Temple and Lehmann bounds for a sum of two powers in two dimensions, |m| = 1

In the continuum in two dimensions, H = −∇² + V(r) (ħ = 1, mass ½), with V(r) = r^(2/3) − 0.2/r^(2/3). Bound the lowest level E with |m| = 1, using N-term polynomials in r times r^(3/2) e^(−0.8r) or in r² times r^(3/2) e^(−0.15r²) as reduced radial functions. Errors are relative to the kinetic energy.

Bounds are rounded outwards (lower ones down, upper ones up), and Temple's parameter ρ is rounded down. Errors and the gap come from the printed numbers.

Temple's bound, E ≥ ⟨H⟩ − σ²/(ρ − ⟨H⟩) with σ² = ⟨H²⟩ − ⟨H⟩², follows from (H − E)(H − ρ) ≥ 0. It needs a ρ above ⟨H⟩ and no higher than the rest of this sector's spectrum. Interval arithmetic shows V + 0.75/r² ≥ 4.0676 + 0.01862784/sinh²(0.21r) − 3.07110636 sech²(0.21r). That Pöschl–Teller potential, a constant plus α²s(s − 1)/sinh²(αr) − α²b(b + 1) sech²(αr) with α = 0.21, s = 1.32 and b = 7.86, adds −α²(b − s − 2n)² to that constant for n nodes. It therefore has its second level at 4.0676 − (0.21·4.54)² ≈ 3.1586, so take ρ = 3.15. For reference, node counting gives 2.24716854 < E < 2.24716855, with a kinetic energy near 0.624. The tables give the N-term Ritz upper bound, that state's variance and Temple bound, and Lehmann's lower bound. Brackets give errors from the middle of the node count's interval.

For u = r^(3/2) e^(−0.8r), Hu/u = 2.4/r − 0.2/r^(2/3) − 0.64 + r^(2/3). ⟨1/r⟩ = 8/15 ≈ 0.533333, ⟨1/r^(2/3)⟩ ≈ 0.633411 and ⟨r^(2/3)⟩ ≈ 1.79235, so ⟨H⟩ ≈ 2.30567. The square is 5.76/r² − 0.96/r^(5/3) + 0.04/r^(4/3) − 3.072/r + 0.256/r^(2/3) + 4.8/r^(1/3) + 0.0096 − 1.28r^(2/3) + r^(4/3), so ⟨H²⟩ ≈ 2.45760 − 0.41697 + 0.01877 − 1.63840 + 0.16215 + 3.75416 + 0.00960 − 2.29421 + 3.57393 ≈ 5.6266 and σ² ≈ 0.3105. Temple subtracts 0.3105/0.8443 ≈ 0.3678.
With u normalized and ru added, the matrices of 1, H and H² are S ≈ [[1, 2.5], [2.5, 7.8125]], H ≈ [[2.30567, 5.76377], [5.76377, 19.7999]] and G ≈ [[5.62664, 13.1653], [13.1653, 52.315]]. From the unrounded entries, Ritz's equation is λ² − 5.75625λ + 7.95589 ≈ 0. Lehmann's bound, the best Temple bound in the span, is the root below ρ of det(G − ρH − λ(H − ρS)), here λ² − 11.8866λ + 21.3186 ≈ 0.
N | Ritz | its σ² | its Temple bound | Lehmann
1 | 2.306 (9.4%) | 0.311 | 1.937 (50%) | 1.937 (50%)
2 | 2.306 (9.4%) | 0.310 | 1.938 (50%) | 2.201 (7.4%)
3 | 2.260 (2.1%) | 0.0375 | 2.217 (4.8%) | 2.2424 (0.76%)
4 | 2.2482 (0.17%) | 0.0117 | 2.235 (2.0%) | 2.2436 (0.57%)
6 | 2.24755 (0.061%) | 0.00387 | 2.2432 (0.64%) | 2.24638 (0.13%)
8 | 2.2471762 (0.0012%) | 0.000265 | 2.24688 (0.046%) | 2.247082 (0.014%)
At N = 8 (90 ms), the Ritz state's innermost 1% of probability carries 85% of σ², and its outermost 1% carries 3%. The node count's ρ = 3.2 would take Lehmann's bound to 2.247147 (0.0035%).

For u = r^(3/2) e^(−0.15r²), Hu/u = −0.2/r^(2/3) + 1.2 + r^(2/3) − 0.09r². ⟨1/r^(2/3)⟩ ≈ 0.6043274, ⟨r^(2/3)⟩ ≈ 1.778579 and ⟨r²⟩ = 20/3 ≈ 6.666667, so ⟨H⟩ ≈ 2.2577135. The square is 0.04/r^(4/3) − 0.48/r^(2/3) + 1.04 + 2.4r^(2/3) + 1.036r^(4/3) − 0.216r² − 0.18r^(8/3) + 0.0081r⁴, so ⟨H²⟩ ≈ 0.0160072 − 0.2900772 + 1.0400000 + 4.2685895 + 3.4782402 − 1.4400000 − 2.4900105 + 0.5400000 ≈ 5.122749 and σ² ≈ 0.025479. Temple subtracts 0.025479/0.89229 ≈ 0.02855.
Adding r²u gives S ≈ [[1, 6.66667], [6.66667, 66.6667]], H ≈ [[2.25771, 15.1619], [15.1619, 174.402]] and G ≈ [[5.12275, 34.7766], [34.7766, 474.679]]. From the unrounded entries, Ritz's equation is λ² − 5.52410λ + 7.37401 ≈ 0. Lehmann's is λ² − 6.09852λ + 8.62581 ≈ 0.
N | Ritz | its σ² | its Temple bound | Lehmann
1 | 2.258 (1.7%) | 0.0255 | 2.229 (2.9%) | 2.229 (2.9%)
2 | 2.2572 (1.6%) | 0.0248 | 2.229 (2.9%) | 2.229 (2.9%)
3 | 2.2489 (0.28%) | 0.00793 | 2.2400 (1.1%) | 2.2419 (0.84%)
4 | 2.248163 (0.16%) | 0.00565 | 2.2418 (0.86%) | 2.2423 (0.78%)
6 | 2.247418 (0.040%) | 0.002273 | 2.2448 (0.38%) | 2.2450 (0.35%)
8 | 2.247264 (0.015%) | 0.00120 | 2.2459 (0.20%) | 2.2459 (0.20%)
At N = 8 (70 ms), the Ritz state's innermost 1% of probability carries 56% of σ², and its outermost 1% carries 6%.

With ρ = 3.15, the tables give at best 2.247082 ≤ E ≤ 2.2471762, a gap of 0.015%.